The saturation field of the spin-½ Heisenberg chain with four-spin exchange

Each site n ∈ ℤ has a spin Sₙ of length ½ (ħ = 1), and

H = H₀ − h Sᶻ_total, with H₀ = Σₙ [Sₙ·Sₙ₊₁ − (Sₙ·Sₙ₊₁)(Sₙ₊₂·Sₙ₊₃)].

Bracket h_sat, the least h at which the polarized state is a ground state.

Bounds and percentage ranges are rounded outwards (lower ends down, upper ends up). Excesses come from the printed numbers.

The polarized state has ⟨H₀⟩ = 1/4 − 1/16 = 0.1875 per site. A magnon (one spin lowered by a step) of momentum k costs h + T(k), with T(k) = −0.5 + 0.5 cos k.

With u = cos k, h + T = h + 0.5u − 0.5. This is h at k = 0 and h − 1 at k = π. Over all k, the largest root in h occurs at k = π. Below it a magnon lowers the energy, so h_sat ≥ h₁ = 1, where h + T = 0.5(u + 1).

N magnons that change H₀ by E prove h_sat ≥ −E/N. On Bloch sums of the magnon pairs S₁S₂, S₁S₃, S₁S₄ and S₁S₅ with momentum 0, H₀ changes by [[−0.75, 1, −0.25, 0], [1, −2, 1, 0], [−0.25, 1, −1.25, 0.5], [0, 0, 0.5, −1]], with lowest level at most −3.1260, so h_sat ≥ 1.5630, above h₁. Each row below limits the span from the first magnon to the last, in sites, which cramps the larger N.

N | greatest span | states | momentum | mean span | h_sat ≥ | above h₁?
2 | 48 | 48 | 0 | 2.1 | 1.5639 | yes
3 | 24 | 276 | π | 4.5 | 1.6666 | yes
4 | 16 | 560 | 0 | 6.8 | 1.7293 | yes
5 | 12 | 495 | π | 9.2 | 1.7662 | yes
6 | 12 | 792 | 0 | 10.9 | 1.7620 | yes

The five magnons favour S₁S₃S₅S₈S₁₀ (6.4%), S₁S₃S₆S₈S₁₀ (6.4%) and S₁S₃S₅S₇S₉ (6.2%), with the rest spread over other configurations. A matrix-product state of bond dimension 16 has ⟨H₀⟩ ≤ −0.63962 and ⟨Sᶻ⟩ ≥ 0.07028 per site, which gives h_sat ≥ (0.1875 + 0.63962)/(0.5 − 0.07028) ≥ 1.9247.

From above, H is the sum of the translates of

K = (1/3) (S₁·S₂ + S₂·S₃ + S₃·S₄) − (S₁·S₂)(S₃·S₄) − h[(1/4) (Sᶻ₁ + Sᶻ₂ + Sᶻ₃ + Sᶻ₄)],

whose polarized state lies below all its states with 1, 2, 3 and 4 magnons beyond h ≈ 1.521, 2.541, 0.507 and 0.000, so h_sat ≤ 2.541. Longer runs of sites, and added terms that cancel between translates, give these upper bounds:

cluster | equal shares | best terms added | excess over 1.9247 | time
S₁…S₄ | 2.541 | 2.262 | 18% | 0.06 s
S₁…S₅ | 2.448 | 2.107 | 9.5% | 0.08 s
S₁…S₆ | 2.261 | 2.030 | 5.5% | 0.1 s
S₁…S₇ | 2.220 | 2.028 | 5.4% | 0.2 s
S₁…S₈ | 2.191 | 1.984 | 3.1% | 2 s

So 1.9247 ≤ h_sat ≤ 1.984, which exceeds h₁ by 92.4 to 98.4%. The lower bound comes from the matrix-product state, and the upper from the row S₁…S₈, by separate certificates that are not printed.

With coupling g on (Sₙ·Sₙ₊₁)(Sₙ₊₂·Sₙ₊₃), and 2, 3 and 4 magnons kept within spans of only 32, 16 and 10 sites, which can understate or hide their binding:

g | h₁ | reached at | from 2 to 4 magnons | best upper bound on S₁…S₇
−0.25 | 1.75 | k = π | 1.7580 (N = 3) | 1.7849
−0.5 | 1.5 | k = π | 1.6957 (N = 4) | 1.8170
−1.5 | 0.5 | k = π | 1.7983 (N = 4) | 2.2420